Positive operators on two qubits: is AB + BA ≥ 0?

X, Y, Z are Pauli matrices, and a string is a product of them. Show that A and B are nonnegative, and decide whether AB + BA ≥ 0, as it would be for numbers.
  (a) A = 3 + 2Z₁ + Z₂; B = 5 + 2X₁ + Z₁ + 2X₁X₂
  (b) A = 5 − Z₁ − 4Z₂; B = 5 − 3X₁ + Z₁ + X₁X₂
  (c) A = 3 + Z₁ + 2Z₂; B = 6 + X₁ − 3Z₁ + 2X₁X₂
  (d) A = 5 + 2Z₁ + 3Z₂; B = 7 − 4X₁ + Z₁ − 2X₁X₂

Bounds are rounded outwards (lower ones down, upper ones up).

(a) A sum Σ aP of mutually anticommuting strings squares to Σ a², so it is at least −√(Σ a²). Splitting the terms into such groups,
  2Z₁ + Z₂ ≥ −3 (term by term)
and A ≥ 0. Likewise
  Z₁ + 2X₁X₂ ≥ −√(1 + 4) = −√5
  2X₁ ≥ −2
and B ≥ 3 − √5 ≥ 0.76. If A and B commuted, that would settle it. But AB − BA = 8iY₁ + 8iY₁X₂ + 4iX₁Y₂.

Anticommuting pairs drop out of the symmetric product: AB + BA = 34 + 26Z₁ + 4X₁Z₂ + 2Z₁Z₂ + 10Z₂ + 12X₁ + 12X₁X₂. The question is whether M = AB + BA = 34 + 2H is nonnegative, where H = 13Z₁ + 2X₁Z₂ + Z₁Z₂ + 5Z₂ + 6X₁ + 6X₁X₂.

Take the state (unnormalized, with Z = 1 on ↑):
  |↑↑⟩ + |↑↓⟩ − |↓↑⟩ − 4|↓↓⟩ on sites 1 and 2, with ⟨X₁⟩ = ⟨X₁X₂⟩ = −10/19, ⟨Z₁⟩ = ⟨Z₂⟩ = −15/19, ⟨X₁Z₂⟩ = 6/19, ⟨Z₁Z₂⟩ = 15/19
This gives ⟨H⟩ = 13·(−15/19) + 2·(6/19) + 15/19 + 5·(−15/19) + 6·(−10/19) + 6·(−10/19) = −363/19 ≤ −19.1052. Then ⟨M⟩ = 34 + 2·(−363/19) = −80/19 ≤ −4.2105, so the inequality is false. M's least eigenvalue (uncertified) is about −4.422.

(b) Grouping the terms,
  −Z₁ − 4Z₂ ≥ −5 (term by term)
and A ≥ 0. Likewise
  −3X₁ + Z₁ ≥ −√(9 + 1) = −√10
  X₁X₂ ≥ −1
and B ≥ 4 − √10 ≥ 0.83. But AB − BA = 6iY₁ − 2iY₁X₂ − 8iX₁Y₂.

Now AB + BA = 48 + 24X₁Z₂ − 8Z₁Z₂ − 40Z₂ − 30X₁ + 10X₁X₂. The question is whether M = AB + BA = 48 + 2H is nonnegative, where H = 12X₁Z₂ − 4Z₁Z₂ − 20Z₂ − 15X₁ + 5X₁X₂.

Take the state:
  5|↑↑⟩ − |↑↓⟩ + 2|↓↑⟩ − |↓↓⟩ on sites 1 and 2, with ⟨X₁⟩ = 22/31, ⟨Z₂⟩ = 27/31, ⟨X₁X₂⟩ = −14/31, ⟨X₁Z₂⟩ = 18/31, ⟨Z₁Z₂⟩ = 21/31
This gives ⟨H⟩ = 12·(18/31) − 4·(21/31) − 20·(27/31) − 15·(22/31) + 5·(−14/31) = −808/31 ≤ −26.0645. Then ⟨M⟩ = 48 + 2·(−808/31) = −128/31 ≤ −4.1290, so the inequality is false. M's least eigenvalue is about −4.384.

(c) Grouping the terms,
  Z₁ + 2Z₂ ≥ −3 (term by term)
and A ≥ 0. Likewise
  −3Z₁ + 2X₁X₂ ≥ −√(9 + 4) = −√13
  X₁ ≥ −1
and B ≥ 5 − √13 ≥ 1.39. But AB − BA = 2iY₁ + 4iY₁X₂ + 8iX₁Y₂.

Now AB + BA = 30 − 6Z₁ + 4X₁Z₂ − 12Z₁Z₂ + 24Z₂ + 6X₁ + 12X₁X₂. The question is whether M = AB + BA = 30 + 2H is nonnegative, where H = −3Z₁ + 2X₁Z₂ − 6Z₁Z₂ + 12Z₂ + 3X₁ + 6X₁X₂.

Take the state:
  2|↑↑⟩ + |↑↓⟩ − 7|↓↓⟩ on sites 1 and 2, with ⟨X₁⟩ = −7/27, ⟨Z₁⟩ = −22/27, ⟨Z₂⟩ = −23/27, ⟨X₁X₂⟩ = −14/27, ⟨X₁Z₂⟩ = 7/27, ⟨Z₁Z₂⟩ = 26/27
This gives ⟨H⟩ = −3·(−22/27) + 2·(7/27) − 6·(26/27) + 12·(−23/27) + 3·(−7/27) + 6·(−14/27) = −457/27 ≤ −16.9259. Then ⟨M⟩ = 30 + 2·(−457/27) = −104/27 ≤ −3.8518, so the inequality is false. M's least eigenvalue is about −4.144.

(d) Grouping the terms,
  2Z₁ + 3Z₂ ≥ −5 (term by term)
and A ≥ 0. Likewise
  −4X₁ + Z₁ ≥ −√(16 + 1) = −√17
  −2X₁X₂ ≥ −2
and B ≥ 5 − √17 ≥ 0.87. But AB − BA = −16iY₁ − 8iY₁X₂ − 12iX₁Y₂.

Now AB + BA = 74 + 38Z₁ − 24X₁Z₂ + 6Z₁Z₂ + 42Z₂ − 40X₁ − 20X₁X₂. The question is whether M = AB + BA = 74 + 2H is nonnegative, where H = 19Z₁ − 12X₁Z₂ + 3Z₁Z₂ + 21Z₂ − 20X₁ − 10X₁X₂.

Take the state:
  |↑↑⟩ + |↑↓⟩ + |↓↑⟩ + 4|↓↓⟩ on sites 1 and 2, with ⟨X₁⟩ = ⟨X₁X₂⟩ = 10/19, ⟨Z₁⟩ = ⟨Z₂⟩ = −15/19, ⟨X₁Z₂⟩ = −6/19, ⟨Z₁Z₂⟩ = 15/19
This gives ⟨H⟩ = 19·(−15/19) − 12·(−6/19) + 3·(15/19) + 21·(−15/19) − 20·(10/19) − 10·(10/19) = −783/19 ≤ −41.2105. Then ⟨M⟩ = 74 + 2·(−783/19) = −160/19 ≤ −8.4210, so the inequality is false. M's least eigenvalue is about −8.713.